The least kinetic energy at given moments

(a) A state of a particle on the line has ⟨x⟩ = 4/5, ⟨x²⟩ = 7/5, ⟨x³⟩ = 12/5, ⟨x⁴⟩ = 27/5, ⟨x⁵⟩ = 12 and ⟨x⁶⟩ = 33. Bound the least possible value T of ‖∇ψ‖² for such a state, with ‖ψ‖ = 1.
(b) As in (a), with ⟨x⟩ = 1, ⟨x²⟩ = 2, ⟨x³⟩ = 3, ⟨x⁴⟩ = 9, ⟨x⁵⟩ = 15 and ⟨x⁶⟩ = 60.

Bounds are rounded outwards (lower ones down, upper ones up). Gaps and percentages come from the rounded numbers as printed.

(a) Every real W(x) gives T ≥ ⟨W′ − W²⟩. For W = ΣaᵢWᵢ that is a·b − a·Ma, with bᵢ = ⟨Wᵢ′⟩ and Mᵢⱼ = ⟨WᵢWⱼ⟩, and it is largest at Ma = b/2.

Take W₁ = 1:
  b₁ = 0
  M₁₁ = 1
That gains nothing.

Add W₂ = x:
  b₂ = 1
  M₁₂ = ⟨x⟩ = 4/5
  M₂₂ = ⟨x²⟩ = 7/5
The best field is W = 25x/38 − 10/19, so T ≥ ((25/38)·1)/2 = 25/76 > 0.3289.

Add W₃ = x²:
  b₃ = ⟨2x⟩ = 8/5
  M₁₃ = ⟨x²⟩ = 7/5
  M₂₃ = ⟨x³⟩ = 12/5
  M₃₃ = ⟨x⁴⟩ = 27/5
The best field is W = −2x²/61 + 87x/122 − 32/61, so T ≥ ((87/122)·1 − (2/61)·(8/5))/2 = 403/1220 > 0.3303.

Add W₄ = x³:
  b₄ = ⟨3x²⟩ = 21/5
  M₁₄ = ⟨x³⟩ = 12/5
  M₂₄ = ⟨x⁴⟩ = 27/5
  M₃₄ = ⟨x⁵⟩ = 12
  M₄₄ = ⟨x⁶⟩ = 33
The best field is W = −5x³/269 + 2x²/269 + 393x/538 − 148/269, so T ≥ ((393/538)·1 + (2/269)·(8/5) − (5/269)·(21/5))/2 = 1787/5380 > 0.3321.

The given moments are those of ψ = (1 + x/2)φ with φ = e^(−x²/4), as follows from x being Gaussian with mean 0 and variance 1 under φ². In those averages
  norm = ⟨x²/4 + x + 1⟩ = 1/4 + 1 = 5/4
  kinetic = ⟨x⁴/16 + x³/4 − x/2 + 1/4⟩ = 3/16 + 1/4 = 7/16
so T ≤ (7/16)/(5/4) = 7/20 = 0.35.

So 0.3321 ≤ T ≤ 0.3500, a gap of 5.1% of the upper bound. The successive lower bounds 0.3289, 0.3303 and 0.3321 reach 94.0%, 94.4% and 94.9% of it.

(b) Take W₁ = 1:
  b₁ = 0
  M₁₁ = 1
That gains nothing.

Add W₂ = x:
  b₂ = 1
  M₁₂ = ⟨x⟩ = 1
  M₂₂ = ⟨x²⟩ = 2
The best field is W = x/2 − 1/2, so T ≥ ((1/2)·1)/2 = 1/4 = 0.25.

Add W₃ = x²:
  b₃ = ⟨2x⟩ = 2
  M₁₃ = ⟨x²⟩ = 2
  M₂₃ = ⟨x³⟩ = 3
  M₃₃ = ⟨x⁴⟩ = 9
The best field is W = x²/8 + 3x/8 − 5/8, so T ≥ ((3/8)·1 + (1/8)·2)/2 = 5/16 > 0.312.

Add W₄ = x³:
  b₄ = ⟨3x²⟩ = 6
  M₁₄ = ⟨x³⟩ = 3
  M₂₄ = ⟨x⁴⟩ = 9
  M₃₄ = ⟨x⁵⟩ = 15
  M₄₄ = ⟨x⁶⟩ = 60
The best field is W = −x³/34 + 5x²/34 + 9x/17 − 25/34, so T ≥ ((9/17)·1 + (5/34)·2 − (1/34)·6)/2 = 11/34 > 0.323.

The given moments are those of ψ = (1 + x)φ with φ = e^(−x²/4), as follows from x being Gaussian with mean 0 and variance 1 under φ². In those averages
  norm = ⟨x² + 2x + 1⟩ = 1 + 1 = 2
  kinetic = ⟨x⁴/4 + x³/2 − 3x²/4 − x + 1⟩ = 3/4 − 3/4 + 1 = 1
so T ≤ 1/2 = 0.5.

So 0.323 ≤ T ≤ 0.500, a gap of 35% of the upper bound. The successive lower bounds 0.250, 0.312 and 0.323 reach 50%, 62% and 65% of it.